Spin-polarized electrons in the n = 2 Landau level at ν = 1/2 with Thomas–Fermi repulsion: bounds in the thermodynamic limit

Spin-polarized electrons are restricted to the n = 2 Landau level of the infinite plane, at filling ν = 1/2. In units of the magnetic length ℓ and e²/ℓ, the potential's Fourier transform is 2πf(q)/q with f = q/(2 + q), the level's form factor is F(q) exp(−q²/4) with F = 1 − q² + (1/8) q⁴, and a uniform background cancels the q = 0 term. Bound e, the least energy per particle of a translation-invariant state.

Bounds are rounded outwards (lower ones down, upper ones up). Gaps come from the printed numbers.

A full level has the exchange energy −X, with X = ½∫ f F² exp(−q²/2) dq ≈ 0.115415 (rounded up), and uniform Hartree–Fock has e₀ = −νX ≈ −0.05771. Fourier components b_G of the local filling add Σ b_G² U(G)/(2ν), where U is the direct minus the exchange potential. These periodic states (the crystals are triangular), averaged over translations, bound e from above. Each shows its first shells with |b_G| > 0.002, with U at the unrounded G, and r collects the other shells and the rounding.
Stripes of wave number 1, G ≈ 1.00, 3.00, 5.00: e₀ + 1·[2·0.318²·(−0.041) + 2·0.106²·(−0.018) + 2·0.064²·(−0.008) + r] ≤ −0.06648, with r ≈ −1×10⁻⁵.
Electron crystal, G ≈ 1.90, 3.30, 5.04: e₀ + 1·[6·0.199²·(−0.011) + 6·0.043²·(−0.018) + 12·0.005²·(−0.008) + r] ≤ −0.060, with r ≈ −7×10⁻⁵.
Two-electron bubbles, G ≈ 1.35, 2.33, 2.69: e₀ + 1·[6·0.173²·(−0.024) + 6·0.045²·(−0.020) + 6·0.068²·(−0.020) + r] ≤ −0.063, with r ≈ −0.0006.
Three-electron bubbles, G ≈ 1.10, 1.90, 2.20: e₀ + 1·[6·0.169²·(−0.039) + 6·0.053²·(−0.011) + 6·0.066²·(−0.018) + r] ≤ −0.06565, with r ≈ −0.00061.

The pair projector on relative angular momentum m has the Fourier transform 4π L_m(q²) exp(−q²/2), with Laguerre's L_m. A positive-definite interaction costs at least its Hartree energy less its self-energy, which for that projector is ν − (−1)^m per particle. Pairs with even m don't occur, so their energies can be changed freely, and the others can be lowered. So add any pair energies w_m with w_m ≤ 0 for odd m and P(q) = f F² + 2q Σ w_m L_m(q²) ≥ 0 for q ≥ 0. Then e ≥ −X − (1/2) Σ_even w_m + (3/2) Σ_odd w_m.
With w₀, …, w₆ = −0.0329, 0, −0.02205, 0, −0.03222, −0.00113, 0.00094, Σ w_m L_m(x) = −0.08736 + 0.17299 x − 0.21257 x²/2! + 0.12138 x³/3! − 0.02377 x⁴/4! − 0.00451 x⁵/5! + 0.00094 x⁶/6!, at x = q². An exact root count shows P ≥ 0, with local minima of 2.0×10⁻⁵ at q ≈ 1.08, 0.00059 at q ≈ 2.64 and 0.0031 at q ≈ 4.04. So e ≥ −0.115415 + (−1/2)·(−0.08623) + (3/2)·(−0.00113) ≥ −0.07400.

The table gives the best such bound, with w_m to six places, as more m are used, so its rows are separate certificates that can beat the more coarsely rounded working above. It also describes the dual optimum (uncertified): the rings where P = 0, which carry all its structure factor, and its pairs per particle in each channel, which would be 1 without correlations.
m ≤ | e ≥ | gap | first rings, q | pairs, m = 1, 3, … | time
0 | −0.11542 | 558% | – | – | 50 ms
2 | −0.11542 | 558% | – | – | 0.1 s
4 | −0.11542 | 558% | – | – | 0.1 s
6 | −0.07399 | 86% | 1.08, 2.64, 4.04 | 1.07, 0.41, 0 | 0.2 s
8 | −0.07399 | 86% | 1.08, 2.64, 4.04 | 1.07, 0.41, 0, 3.01 | 0.2 s
12 | −0.07387 | 84% | 1.09, 2.61, 3.99 | 1.05, 0.44, 0, 2.74 | 0.4 s
20 | −0.07385 | 84% | 1.08, 2.61, 3.96 | 1.06, 0.44, 0, 2.70 | 0.6 s
32 | −0.07379 | 83% | 1.07, 2.60, 3.92 | 1.07, 0.45, 0, 2.60 | 0.6 s
So −0.07379 ≤ e ≤ −0.06648, with the lower bound from the row m ≤ 32, whose own certificate isn't printed. Gaps are shares of e₀ − (−0.06648) = 0.00877, and include the trial state's error.

Other fillings, with m ≤ 20:
ν | e ≥ | e ≤ | best state tried
1/6 | −0.03457 | −0.03198 | electron crystal
1/4 | −0.04590 | −0.04177 | two-electron bubbles
1/3 | −0.05640 | −0.05013 | two-electron bubbles
2/5 | −0.06454 | −0.05662 | three-electron bubbles